Saturation field of competing exchange on a 2/5-depleted face-centred cubic lattice, J = (0.8, 0.5, −1, 1)

Spins 1/2 sit on an infinite face-centred cubic lattice with 2/5 of its sites removed. Its 3D cell has three sites (A1, A2, B), and A2(1,0,0) is A2 shifted by (1,0,0) cells. Each cell's nine bonds form four symmetry classes:
class 1, J₁ = 0.8: A1–A2, A1–A2(1,0,0), A1–A2(0,1,0), A1–A2(1,1,0) (making sheets)
class 2, J₂ = 0.5: A1–A1(1,0,0), A2–A2(1,0,0) (making chains)
class 3, J₃ = −1: B–B(1,0,0) (making chains)
class 4, J₄ = 1: A1–B, A2–B(0,0,1) (making three-site paths)
H = Σ J Sᵢ·Sⱼ − h Σ Sᶻᵢ counts each bond once, with ħ = 1. Bound h*, the least h at which the fully polarized state is a ground state.

Bounds are rounded outwards (lower ones down, upper ones up), and a tiny safety margin can shift even round values. Gaps come from the printed bounds.

Let p₁, p₂, p₃, p₄ average the singlet projector Π = 1/4 − S·S by class, and n average ν = 1/2 − Sᶻ. A cell's energy exceeds the polarized state's by −3.2 p₁ − p₂ + p₃ − 2p₄ + 3hn. Since 0 ≤ Πᵢⱼ ≤ νᵢ + νⱼ, and the antiferromagnetic couplings sum to 5.2 at A1 and 2 at B, h* ≤ 5.2.

Give a magnon, or one flipped spin, the amplitudes u = −3, 3, 1 on A1, A2, B, changing sign with each step along the third axis. A bond's Π is then (Δu)²/2, and by class Σ(Δu)² is 4 × 6² = 144, 0, 0 and 2 × 4² = 32. So h* ≥ (0.8 × 144 + 32)/(2 × 19) = 368/95 > 3.873.

This optimized state lies below the polarized one for h under its entry, by interval arithmetic.
state | h* ≥
one magnon, with Bloch phases (57°, 0°, 151°) per cell | 3.883
A search for compact bound states of two, three or four magnons found none that beats one magnon.

Spread the coefficients of −3.2 p₁ − p₂ + p₃ − 2p₄ + 3hn over a cluster to make an operator W, perhaps with added terms whose weights cancel over equivalent places. If W ≥ 0, then summing its symmetry copies shows that no state lies below the polarized one, so h* ≤ h. Here are two of 35 clusters tried with tuned weights, each the best trade-off of bound and simplicity in its size range:
I, a triangle with two of its twelve neighbours: A1, A2, A1(−1,0,0), B, B(−1,0,0)
II, a class-4 bond with six of its nine neighbours: A1, B, A1(−1,0,0), B(−1,0,0), A2, A2(1,0,0), A1(1,0,0), B(1,0,0)
The table has the best h at which a search by Newton's method certified each, to 0.001, with the number of free weights in brackets.
cluster | sites | equal weights | tuned weights | added pair terms | added three-site terms | gap relative to 3.883 | seconds
I | 5 | 4.001 | 3.891 (1) | none free | none free | 0.21% | 0.7
II | 8 | 4.607 | 3.886 (6) | 3.884 (16) | 3.884 (41) | 0.026% | 2

At h = 3.89, number the sites of II from 1 to 8 and share out these weights evenly:
Π, class 1, total −3.2: −2.35 over 1–5, 1–6; −0.85 over 3–5, 6–7
Π, class 2, total −1: −0.57 over 1–3, 1–7; −0.43 over 5–6
Π, class 3, total 1: 1 over 2–4, 2–8
Π, class 4, total −2: 0.06 over 1–2; −2.06 over 3–4, 7–8
ν, A sites, total 7.78: 2.3 over 1; 2.28 over 3, 7; 3.2 over 5, 6
ν, B sites, total 3.89: −0.31 over 2; 4.2 over 4, 8
With 1 to 6 flipped spins, W's lowest levels are 0.00054, 0.020, 0.16, 0.67, 2.2, 4.8, and no other sector of flipped spins goes below the least of them. Interval Cholesky factorization proves W ≥ 0.00053 outside the polarized state, where it vanishes, so h* ≤ 3.89. The table's 3.886 comes from a separate certificate at that h, with the weights tuned to seven decimals.

The best upper bound is the table's entry for II with added pair terms, whose certificate isn't printed. So 3.883 ≤ h* ≤ 3.884. The two sides are only 0.001 apart.